Rabi model: which of two sectors lies lower

A doublet (σz = ±1, σ₊ = σ₋† = |↑⟩⟨↓|) couples to an untruncated oscillator a. In units of a's quantum,
H = a†a + 1.5σz + 0.6(a + a†)(σ₊ + σ₋).
E₁ is the lowest energy among the states that H connects to |0,↓⟩ (no quanta), and E₂ the same for |0,↑⟩. Enclose E₂ − E₁.

Bounds are rounded outwards (lower ones down, upper ones up), and pivots are rounded down. Gaps come from the printed numbers.

First sector. aσ₊ annihilates |0,↓⟩, and a†σ₊ and a†σ₋ alternately generate |0,↓⟩, |1,↑⟩, |2,↓⟩, |3,↑⟩, |4,↓⟩, …. In this chain d(n) = ⟨n|H|n⟩ and β(n) = ⟨n−1|H|n⟩², counting sites from 0.
|2j,↓⟩: d(2j) = 2j − 1.5, β(2j) = 0.36(2j).
|2j+1,↑⟩: d(2j+1) = (2j+1) + 1.5 = 2j + 2.5, β(2j+1) = 0.36(2j+1).
Thus d = −1.5, 2.5, 0.5, 4.5, 2.5, 6.5, 4.5, 8.5, … and β = 0, 0.36, 0.72, 1.08, 1.44, 1.8, 2.16, 2.52, ….

Second sector. aσ₋ annihilates |0,↑⟩, and a†σ₋ and a†σ₊ alternately generate |0,↑⟩, |1,↓⟩, |2,↑⟩, |3,↓⟩, |4,↑⟩, ….
|2j,↑⟩: d(2j) = 2j + 1.5, β(2j) = 0.36(2j).
|2j+1,↓⟩: d(2j+1) = (2j+1) − 1.5 = 2j − 0.5, β(2j+1) = 0.36(2j+1).
Thus d = 1.5, −0.5, 3.5, 1.5, 5.5, 3.5, 7.5, 5.5, … and β = 0, 0.36, 0.72, 1.08, 1.44, 1.8, 2.16, 2.52, ….

In the first sector, ψ = (20, −3, 1) has Σψ² = 410 and Σdψ² = −600 + 22.5 + 0.5 = −577, and the links subtract 2(60√0.36 + 3√0.72) ≥ 77.09, so ⟨H⟩ ≤ (−577 − 77.09)/410 ≤ −1.595. For any weight q > 0, a link can lower the energy by at most qψ(n)² + (β/q)ψ(n−1)², by a completed square. So H ≥ diag R, with R(n) = d(n) − q(n) − β(n+1)/q(n+1) and q(0) = 0. In the second sector, q(2j) = 0.9(2j) and q(2j+1) = 0.64(2j+1) give
R(2j) = 2j + 1.5 − 0.9(2j) − 0.5625 = 0.2j + 0.9375,
R(2j+1) = 2j − 0.5 − 0.64(2j+1) − 0.4 = 0.72j − 1.54.
Beyond site 3, R(n) ≥ R(5) = −0.1 ≥ x = −0.845, so there the pivots of H − x, eliminated inwards by p(n) = d(n) − x − β(n+1)/p(n+1), are at least q(n). From q(4) = 3.6, rounding down:
p(3): 2.345 − 1.44/3.6 → 1.945
p(2): 4.345 − 1.08/1.945 → 3.789
p(1): 0.345 − 0.72/3.789 → 0.154
p(0): 2.345 − 0.36/0.154 → 0.007
All are positive, so E₂ ≥ −0.845 > −1.595 ≥ E₁.

Conversely, for E₂, ψ = (13, −50, 11, −5) has Σψ² = 2815 and Σdψ² = 253.5 − 1250 + 423.5 + 37.5 = −535.5, and the links subtract 2(650√0.36 + 550√0.72 + 55√1.08) ≥ 1827.6, so ⟨H⟩ ≤ (−535.5 − 1827.6)/2815 ≤ −0.839. For E₁, q(2j) = 0.8(2j) and q(2j+1) = 0.8(2j+1) give
R(2j) = 2j − 1.5 − 0.8(2j) − 0.45 = 0.4j − 1.95,
R(2j+1) = 2j + 2.5 − 0.8(2j+1) − 0.45 = 0.4j + 1.25.
Beyond site 3, R(n) ≥ R(4) = −1.15 ≥ x = −1.598, and from q(4) = 3.2:
p(3): 6.098 − 1.44/3.2 → 5.648
p(2): 2.098 − 1.08/5.648 → 1.906
p(1): 4.098 − 0.72/1.906 → 3.72
p(0): 0.098 − 0.36/3.72 → 0.001
Hence 0.75 ≤ E₂ − E₁ ≤ −0.839 + 1.598 = 0.759.

With more digits, and the two gaps' sum relative to the splitting of about 0.755:
last site kept | E₁ | E₂ | both gaps/splitting | decided | time
1 | [−1.599, −1.588] | [−1.05, −0.66] | 0.53 | yes | 6 ms
2 | [−1.5984, −1.5959] | [−0.844, −0.821] | 0.034 | yes | 6 ms
3 | [−1.596802, −1.596731] | [−0.8437, −0.8395] | 0.0057 | yes | 5 ms
4 | [−1.5967922, −1.5967849] | [−0.84192, −0.84167] | 3.4e-4 | yes | 6 ms
5 | [−1.59678849, −1.59678827] | [−0.841866, −0.841847] | 2.5e-5 | yes | 6 ms
So 0.754922 ≤ E₂ − E₁ ≤ 0.754942 from the last row, against 1 without the coupling. The last row's upper states have ⟨a†a⟩ ≈ 0.0358 and ⟨σz⟩ ≈ −0.949, against ⟨a†a⟩ ≈ 1.01 and ⟨σz⟩ ≈ −0.795 (uncertified).

With the couplings scaled by λ:
λ | E₂ − E₁
0.25 | [0.983, 0.984]
0.5 | [0.934, 0.935]
0.75 | [0.856, 0.857]
1 | [0.754, 0.755]
1.25 | [0.634, 0.635]
1.5 | [0.500, 0.501]
2 | [0.230, 0.231]